Where are the electrons of Re³⁷⁺?

Re³⁷⁺ (strontium-like rhenium) has 38 electrons and a fixed nucleus, with H = Σᵢ(−½∇ᵢ² − 75/rᵢ) + W (continuum, nonrelativistic, atomic units), where W sums 1/rᵢⱼ over 703 pairs. Let n count the electrons within R of the nucleus. Bound ⟨n⟩ in an exact ground state, of energy E, for R = 0.027, 0.095, 0.3 and 0.6 bohr.

Bounds are rounded outwards (lower ones down, upper ones up). The gap and percentages come from the printed numbers.

The Hartree–Fock determinant [Kr] 4d² ³F gives E ≤ −14975. So for any number t, a lower bound L on H + tn gives, in the ground state, t⟨n⟩ ≥ L − E ≥ L + 14975. Smearing the 38 electrons to Gaussians of width s lowers their repulsion, and their difference from a screening charge (charges q shaped like exp(−r²/a²)) has a positive Coulomb energy. Dropping that square gives Onsager's inequality W ≥ Σᵢu(rᵢ) − D, with u(r) = maxₛ[Σq erf(r/√(a² + s²))/r − 1/(√(2π)s)] and D = ΣΣqq′/√(π(a² + a′²)). That leaves independent electrons, whose lowest levels we add up. At t = 0, (q, a) = (1.6, 0.019), (5.5, 0.054), (16.5, 0.14), (14.3, 0.35) gives D ≤ 3383.39 (the unrounded sum of self-energies near 53.8, 223, 776, 233 and cross terms near 173, 211, 73.7, 682, 251, 706). At a few radii, with one term for each Gaussian and the smeared electron's self-energy last, adding the terms as rounded:

r | best s | u(r) | screened charge 75 − ru
0.01 | 0.014 | 72 + 110 + 132 + 46 − 28 = 332 | 71.7
0.02 | 0.016 | 60 + 106 + 131 + 46 − 25 = 318 | 68.6
0.05 | 0.025 | 31.2 + 84.2 + 125.7 + 45.7 − 16.0 = 270.8 | 61.5
0.1 | 0.040 | 16.0 + 53.1 + 110.3 + 44.6 − 10.0 = 214.0 | 53.6
0.2 | 0.068 | 8.0 + 27.5 + 76.8 + 40.9 − 5.9 = 147.3 | 45.5
0.5 | 0.18 | 3.20 + 11.00 + 32.94 + 26.53 − 2.22 = 71.45 | 39.3
1 | 0.42 | 1.60 + 5.50 + 16.48 + 14.16 − 0.95 = 36.79 | 38.2

Lower bounds on the filled levels of −½∇² − 75/r + u are 1s² −2495.90, 2s² −467.02, 2p⁶ −452.21, 3s² −153.50, 3p⁶ −146.48, 3d¹⁰ −133.15, 4s² −70.50, 4p⁶ −67.38, 4d² −61.73, so E ≥ −11825.22 − 3383.39 ≥ −15209. That gap, 234 or 1.6% of the upper bound's size, gets divided by t, so t can't be small, while a large t distorts the atom.

The term tn is a barrier of radius R for t > 0, which bounds the count from below, and a well for t < 0, which bounds it from above. The screening is refitted each time. The table has the best t tried from a round series, and, if that gives information, a smaller and a larger one.

R | t | L | count
0.027 | 500 | −14245 | ≥ 1.4
0.027 | 1000 | −13365 | ≥ 1.6
0.027 | 2000 | −11898 | ≥ 1.5
0.027 | −500 | −16266 | ≤ 2.6
0.027 | −1000 | −17431 | ≤ 2.5
0.027 | −2000 | −20203 | ≤ 2.7
0.095 | 100 | −14242 | ≥ 7.3
0.095 | 200 | −13352 | ≥ 8.1
0.095 | 500 | −11341 | ≥ 7.2
0.095 | −100 | −16263 | ≤ 12.9
0.095 | −200 | −17420 | ≤ 12.3
0.095 | −500 | −21709 | ≤ 13.5
0.3 | 30 | −14376 | ≥ 19.9
0.3 | 70 | −13322 | ≥ 23.6
0.3 | 150 | −11737 | ≥ 21.5
0.3 | −20 | −15780 | ≤ 40.3 (no information)
0.3 | −50 | −16684 | ≤ 34.2
0.3 | −100 | −18429 | ≤ 34.6
0.6 | 20 | −14480 | ≥ 24.7
0.6 | 50 | −13502 | ≥ 29.4
0.6 | 100 | −12068 | ≥ 29.0
0.6 | −700 | −41754 | ≤ 38.3 (no information)

For the barrier of height 70 and radius 0.3, (q, a) = (1.8, 0.02), (6.1, 0.057), (13.2, 0.15), (16.8, 0.38) gives D ≤ 3036.38 and, per electron, the lower bounds 1s² −2442.83, 2s² −412.38, 2p⁶ −398.14, 3s² −105.02, 3p⁶ −96.91, 3d¹⁰ −81.08, 4s² −61.83, 4p⁶ −58.78, 4d² −53.38, so H + tn ≥ −10284.66 − 3036.38 ≥ −13322. Hence ⟨n⟩ ≥ (−13322 + 14975)/70 ≥ 23.6. Keeping the screening of t = 0 would give only 23.2.

For the well of depth 50 and radius 0.3, (q, a) = (1.6, 0.019), (5.5, 0.053), (17.5, 0.15), (13.3, 0.25) gives D ≤ 3765.82 and, per electron, the lower bounds 1s² −2531.57, 2s² −503.77, 2p⁶ −488.78, 3s² −189.12, 3p⁶ −182.51, 3d¹⁰ −169.91, 4s² −75.08, 4f⁸ −74.03, so H + tn ≥ −12918.16 − 3765.82 ≥ −16684. Hence ⟨n⟩ ≤ (−16684 + 14975)/(−50) ≤ 34.2. Keeping the screening of t = 0 would give only 34.7.

Taking the best rows, and that the count lies between 0 and 38:

R | subshells with ⟨r⟩ < R | determinant's count | certified count | enclosed charge 75 − ⟨n⟩
0.027 | 1s | 2.0 | 1.6 to 2.5 | 72.5 to 73.4
0.095 | 1s 2s 2p | 10.0 | 8.1 to 12.3 | 62.7 to 66.9
0.3 | 1s 2s 2p 3s 3p 3d | 28.0 | 23.6 to 34.2 | 40.8 to 51.4
0.6 | 1s 2s 2p 3s 3p 3d 4s 4p 4d | 36.9 | 29.4 to 38.0 | 37.0 to 45.6

The intervals span 45%, 42%, 38% and 23% of the determinant's counts. On average at most 8.6 electrons lie beyond 0.6 bohr.